One electron on the bare nuclei of CH₃FNO₂P (SMILES O=[N+]([O-])C(F)P)

The 9 nuclei of CH₃FNO₂P are fixed by this idealized Z-matrix, in bohr and degrees:
O1
N2 O1 2.35
O3 N2 2.35 O1 125
C4 N2 2.85 O1 119 O3 180
F5 C4 2.55 N2 107 O1 30
P6 C4 3.4 N2 108 O1 −80
H7 C4 2.05 N2 110 O1 150
H8 P6 2.65 C4 98 N2 −50
H9 P6 2.7 C4 97 N2 50
One nonrelativistic electron in ℝ³ has H = −½Δ − Σ Zᵢ/rᵢ in atomic units. We enclose the deepest levels of this ion, CH₃FNO₂P⁵⁵⁺.

Bounds are rounded outwards (lower ones down, upper ones up). Percentages come from the printed numbers.

Near a nucleus Z, the other 8 attract by Φ + U₁ + U₂ + …, where the multipole Uₗ has the angular mean square (Mₗrˡ)²/(2l+1), so M₁ is the field. Its 1s level should be near e = −Z²/2 − Φ. Distances are shown rounded, but all sums use them unrounded.
F5: Φ = 8/4.89 + 7/4.34 + 8/6.38 + 6/2.55 + 15/4.68 + 1/3.79 + 1/6.66 + 1/5.07 ≈ 10.671, so e ≈ −51.171. The fields, 0.92 from C4, 0.69 from P6, 0.37 from N2, 0.33 from O1 and 4 more, combine to M₁ = 2.19; M₂ = 0.469 and M₃ = 0.135.
P6: Φ = 8/6.15 + 7/5.07 + 8/6.45 + 6/3.4 + 9/4.68 + 1/4.72 + 1/2.65 + 1/2.7 ≈ 8.571, so e ≈ −121.071. The fields, 0.52 from C4, 0.41 from F5, 0.27 from N2, 0.21 from O1 and 4 more, combine to M₁ = 1.49; M₂ = 0.225 and M₃ = 0.066.

Cutting space into disjoint balls and their exterior, with Neumann conditions, lowers every level. For a nucleus alone in a ball of radius d, the slopes of hydrogen's regular s and p solutions at Zd give floors, in units of Z²: P (d = 1) has its first two levels above −0.501×225 and −0.126×225; F (d = 1.1) has its first two levels above −0.501×81 and −0.142×81; O (d = 0.6) has no level under −0.509×64; N (d = 0.6) has no level under −0.522×49; C (d = 0.7) has no level under −0.522×36; H (d = 0.5) has no level under −3.056. In O1's ball the others attract by at most Σ Z/(distance − 0.6) ≈ 7/1.75 + 8/3.57 + 6/3.89 + 9/4.29 + 15/5.55 + 1/5.47 + 1/5.95 + 1/4.51, which rounds up to 13.2. The exterior's potential is harmonic, so it is lowest on some ball's surface. For each ball, here are that attraction, the floors under its first two levels, and the floor under the potential on its surface.
ball | others | first | second | surface
O1 | 13.2 | −45.8 | – | −26.6
N2 | 18.4 | −44.0 | – | −30.1
O3 | 12.6 | −45.2 | – | −26.0
C4 | 19.2 | −38.0 | – | −27.8
F5 | 15.0 | −55.6 | −26.6 | −23.2
P6 | 11.2 | −124.0 | −39.6 | −26.2
H7 (the worst H) | 15.9 | −19.0 | – | −17.9
So at most 2 levels lie under ρ = −45.8, set by O1's first level, and the ground energy is at least −124, against −1568 for the united atom. The balls tried give no ρ a full hartree above the 1s levels of C, N and O, so those aren't enclosed.

With that count, Temple's lower bound lies about σ²/(−45.8 − e) under the energy of a trial function with variance σ². A plain 1s has σ² ≈ M₁²/Z² + 9M₂²/2Z⁴ + 45M₃²/Z⁶. The factor 1 + Σ Uₗ(1/(lZ²) + r/((l+1)Z)), over l ≤ L, cancels those multipoles and gains about 9M₁²/4Z⁴ + 15M₂²/2Z⁶ + 525M₃²/8Z⁸.
F5: σ² ≈ 2.19²/81 + 0.469²/1458 + 0.135²/11810 ≈ 0.059, and with every remainder bounded it is at most 0.060, costing 0.060/5.37 = 0.011. Polarizing gains 0.0016 + 3.1×10⁻⁶ + 2.8×10⁻⁸, and leaves σ² ≤ 0.00025, 2.3×10⁻⁵, 2.1×10⁻⁵ for L = 1, 2, 3.
P6: σ² ≈ 1.49²/225 + 0.225²/11250 + 0.066²/253125 ≈ 0.0099, and with every remainder bounded it is at most 0.0099, costing 0.0099/75.3 = 0.00013. Polarizing gains 9.9×10⁻⁵ + 3.3×10⁻⁸ + 1.1×10⁻¹⁰, and leaves σ² ≤ 5.3×10⁻⁶, 8.9×10⁻⁸, 7.0×10⁻⁸ for L = 1, 2, 3.

Lehmann's method treats the 2 functions together: if (H−λ)(H−ρ) is negative on the span of m of them, m levels lie between λ and ρ. Terms between sites are bounded by Cauchy–Schwarz. This and Ritz's upper bounds take 0.2 s of interval arithmetic. The table has each level's enclosure without polarization, its widths before rounding as L grows, and the best enclosure.
level | near | L=0 | widths at L=1, 2, 3 | best | width/Φ
1 | P6 | [−121.07152, −121.07138] | 7×10⁻⁸, 1×10⁻⁹, 8×10⁻¹⁰ | [−121.071480493, −121.071480491] | 2×10⁻⁸%
2 | F5 | [−51.183, −51.171] | 4×10⁻⁵, 4×10⁻⁶, 3×10⁻⁶ | [−51.172942, −51.172938] | 4×10⁻⁵%

To more digits F5's e is in [−51.1712801, −51.1712800], so level 2 lies between 0.00165 and 0.00167 below it. The balls' −124 was 2.4% too low.